Local energies of the spin-1 Ising comb with a field along x

Each cell n ∈ ℤ has spins aₙ and bₙ of length 1 (ħ = 1), and

H = Σₙ [aᶻₙaᶻₙ₊₁ + 0.25 aᶻₙbᶻₙ − aˣₙ − bˣₙ].

Bound the ground-state energy per cell, e, by Barta's inequality with Jastrow functions.

Bounds are rounded outwards (lower ones down, upper ones and ⟨H⟩ up), but a fraction's decimal after ≈ is rounded to the nearest. Gaps come from the printed bounds.

No off-diagonal element in the z basis is positive. The ground state is then nonnegative, so for any ψ > 0, e is an average of the local energy Hψ/ψ per cell over configurations, and at least its minimum. For spins of length s and z component m, put ψ = φ Π √binomial(2s, s + m). A step from m to m ± 1 then contributes s ∓ m in place of a square root. A pattern lists the sites in the order a₁, b₁, a₂, … and repeats. In patterns, +, 0 and − are m = 1, 0 and −1.

For φ = 1 the local energy is −0.75 on ++, −1 on +0, −1.25 on +−, −2 on 0+, −3 on ++−+, −3.125 on +0−+ and −3.25 on +−−+, and a search of all patterns finds nothing lower than −3.25.

For φ = Πₙ u^((aᶻₙ)²) v^((bᶻₙ)²), lowering aᶻₙ multiplies φ by u^(−2aᶻₙ + 1); lowering bᶻₙ, by v^(−2bᶻₙ + 1) (with the values before the move).

pattern | local energy | at u = 8/5, v = 9/8
++ | 1.25 − u⁻¹ − v⁻¹ | −0.2639
+0 | 1 − u⁻¹ − v | −0.7500
+− | 0.75 − u⁻¹ − v⁻¹ | −0.7639
0+ | −v⁻¹ − u | −2.4889
00 | −v − u | −2.7250
+0−+ | −1.125 − u⁻¹ − 0.5(v⁻¹ + v) | −2.7569
+0−0 | −1 − u⁻¹ − v | −2.7500
+−−+ | −1.25 − u⁻¹ − v⁻¹ | −2.7639

Each piece of the local energy depends on at most three consecutive spins, so a configuration is a path through overlapping words, and the lowest is a cycle. The table shows a few, including the lowest from a search of them all, the pattern +−−+, so e ≥ −199/72 ≈ −2.7639.

For φ = Πₙ u^((aᶻₙ)²) v^(aᶻₙbᶻₙ) w^(bᶻₙaᶻₙ₊₁), lowering aᶻₙ multiplies φ by u^(−2aᶻₙ + 1) v^(−bᶻₙ) w^(−bᶻₙ₋₁); lowering bᶻₙ, by v^(−aᶻₙ) w^(−aᶻₙ₊₁).

pattern | local energy | at u = 21/13, v = 12/13, w = 14/13
++ | 1.25 − u⁻¹v⁻¹w⁻¹ − v⁻¹w⁻¹ | −0.3787
+0 | 1 − u⁻¹ − 0.5(v⁻¹w⁻¹ + vw) | −0.6191
+− | 0.75 − u⁻¹vw − vw | −0.8595
0+ | −1 − 0.5(uv⁻¹w⁻¹ + uvw) | −2.6154
++−− | −0.75 − u⁻¹v⁻¹w − v⁻¹w | −2.6389
+0−0 | −1 − u⁻¹ − 0.5(v⁻¹w + vw⁻¹) | −2.6310
+−−+ | −1.25 − u⁻¹vw⁻¹ − vw⁻¹ | −2.6378
0+0− | −1 − 0.5(uv⁻¹w + uvw⁻¹) | −2.6346

With words of three spins, the search finds no cycle below the pattern ++−−, so e ≥ −95/36 ≈ −2.6389.

For φ = Πₙ u^((aᶻₙ)²) v^(aᶻₙbᶻₙ) w^(aᶻₙaᶻₙ₊₁) t^(bᶻₙaᶻₙ₊₁), lowering aᶻₙ multiplies φ by u^(−2aᶻₙ + 1) v^(−bᶻₙ) w^(−aᶻₙ₋₁ − aᶻₙ₊₁) t^(−bᶻₙ₋₁); lowering bᶻₙ, by v^(−aᶻₙ) t^(−aᶻₙ₊₁).

pattern | local energy | at u = 4/3, v = 8/9, w = 2/3, t = 15/14
++ | 1.25 − u⁻¹v⁻¹w⁻²t⁻¹ − v⁻¹t⁻¹ | −1.5719
+0 | 1 − u⁻¹w⁻² − 0.5(v⁻¹t⁻¹ + vt) | −1.6887
+− | 0.75 − u⁻¹vw⁻²t − vt | −1.8095
0+ | −1 − 0.5(uv⁻¹t⁻¹ + uvt) | −2.3349
00 | −1 − u | −2.3333
++−− | −0.75 − u⁻¹v⁻¹w²t − v⁻¹t | −2.3571
+0−+ | −1.125 − 0.5(u⁻¹w²t⁻¹ + u⁻¹vw²) − 0.25v⁻¹t − 0.75vt⁻¹ | −2.3523
+0−0 | −1 − u⁻¹w² − 0.5(v⁻¹t + vt⁻¹) | −2.3508
+−0+ | −0.125 − 0.5(u⁻¹vt⁻¹ + t⁻¹ + v) − 0.25(uv⁻¹w⁻²t + uvw²t⁻¹) | −2.37415
0+0− | −1 − 0.5(uv⁻¹t + uvt⁻¹) | −2.3567

With words of five spins, the search finds no cycle below the pattern +−0+, so e ≥ −2.3742.

A matrix-product state of bond dimension 16 gives e ≤ −2.279. Each row below optimizes one factor for every product of z components of its type and of even degree. Distances count places in the order above. The factors printed above were simplified, so a row of the same type can do better. A gap is the distance to −2.279 as a fraction of |e| ≈ 2.279.

products | factors | e ≥ | gap | some lowest patterns | ⟨H⟩ in ψ | time
one site | 2 | −2.751 | 21% | 00, +0−0, +−−+ | −1.886 | 0.01 s
pairs, distance ≤ 1 | 4 | −2.634 | 16% | ++−−, +0−0, +−−+ | −1.905 | 0.01 s
pairs, distance ≤ 2 | 6 | −2.356 | 3.4% | 00, +0−+, +0−0 | −2.187 | 0.03 s
pairs, distance ≤ 3 | 8 | −2.355 | 3.3% | 0+, 0−, ++−+ | −2.187 | 0.1 s
pairs, distance ≤ 4 | 10 | −2.337 | 2.5% | +0−0, +0−++0−0+−−0, +0−+0−−0+−0+ | not computed | 0.6 s
degree ≤ 4, distance ≤ 1 | 6 | −2.633 | 16% | 00, ++−−, +0−0 | −1.904 | 0.02 s
degree ≤ 4, distance ≤ 2 | 16 | −2.328 | 2.2% | +−, 00, +++− | −2.203 | 0.1 s

So local energies and that state give −2.328 ≤ e ≤ −2.279. The lower bound comes from the optimized factors of the row “degree ≤ 4, distance ≤ 2”, by a separate certificate that is not printed. For comparison, locally translation-invariant density matrices on four spins give e ≥ −2.327 (0.06 s). Altogether, with those density matrices, −2.327 ≤ e ≤ −2.279.